Is there a gap in a four-state chain with the moves 01 ↔ 10 and 23 ↔ 32?

Each site of an infinite chain has the states |0⟩, |1⟩, |2⟩, |3⟩, and H = Σhᵢ, where hᵢ acts on 2 consecutive sites as P₁ + P₂, with orthogonal projectors on
P₁: 2|01⟩ − 3|10⟩
P₂: |23⟩ + |32⟩
Bound Δ, the infimum of the positive spectrum over all finite defects and domain walls between zero-energy states.

Lower bounds on the levels εₘ are rounded down.

The moves conserve the counts N(1), N(2) and N(3). Up to period 3, the repeating patterns on which no term acts are 0, 1, 2, 3, 02, 03, 12, 13, 002, 003, 022, 033, 112, 113, 122 and 133.

On 3 sites, h₁+h₂ splits the strings on which it acts into connected classes:
001 010 100 (and 1 more with this spectrum): [[4,−6,0], [−6,13,−6], [0,−6,9]]/13, eigenvalues 0, 7/13, 19/13
012 102 (and 7 more with this spectrum): [[4,−6], [−6,9]]/13, eigenvalues 0, 1
223 232 322 (and 1 more with this spectrum): [[1,1,0], [1,2,1], [0,1,1]]/2, eigenvalues 0, 1/2, 3/2

Lower bounds. Let εₘ be the least nonzero level of m consecutive terms with open ends. Terms more than 1 apart commute, so their products are ≥ 0, and ‖h‖ ≤ 1. Squaring the block and adding its translates, as Knabe did, then gives Δ ≥ (mεₘ − 1)/(m − 1), which no length below makes positive. A semidefinite program also looks for a γ for which H² − γH splits into positive m-term pieces and positive distant products, so Δ ≥ γ.
m | largest matrix | εₘ ≥ | in the class of | unknowns in the program | γ | seconds
2 | 3 | 1/2 | 223 | 2 | none | 0.02
3 | 6 | 0.2928 | 2223 | 20 | none | 0.04
4 | 10 | 0.1909 | 22223 | 146 | none | 0.1
5 | 20 | 0.1339 | 222223 | – | not run | 0.1

Upper bounds. H maps a finite defect in such patterns only to other shapes and positions of it, and any positive level among these is at least Δ (z is the Bloch phase per step, tried at ±1). A search of hundreds of defects for low levels gave these examples:
- …000 23 000… and …000 32 000… form a closed class, which stays in place. On it 2H = [[1,1], [1,1]]. Here there is 1 zero mode, and the next level is 1.
- …000 1 000… only hops, in steps of 1. On it 13H = 13 − 6z − 6z⁻¹. At z = 1 this is 1/13.
- …222 3 222… only hops, in steps of 1. On it 2H = 2 + z + z⁻¹. Its rank is 0 at z = −1 but 1 at z = 1. So a band rises continuously from zero, as about 0.50 times the squared change in wave number.

Hence Δ = 0, and no block of any length could give a positive bound.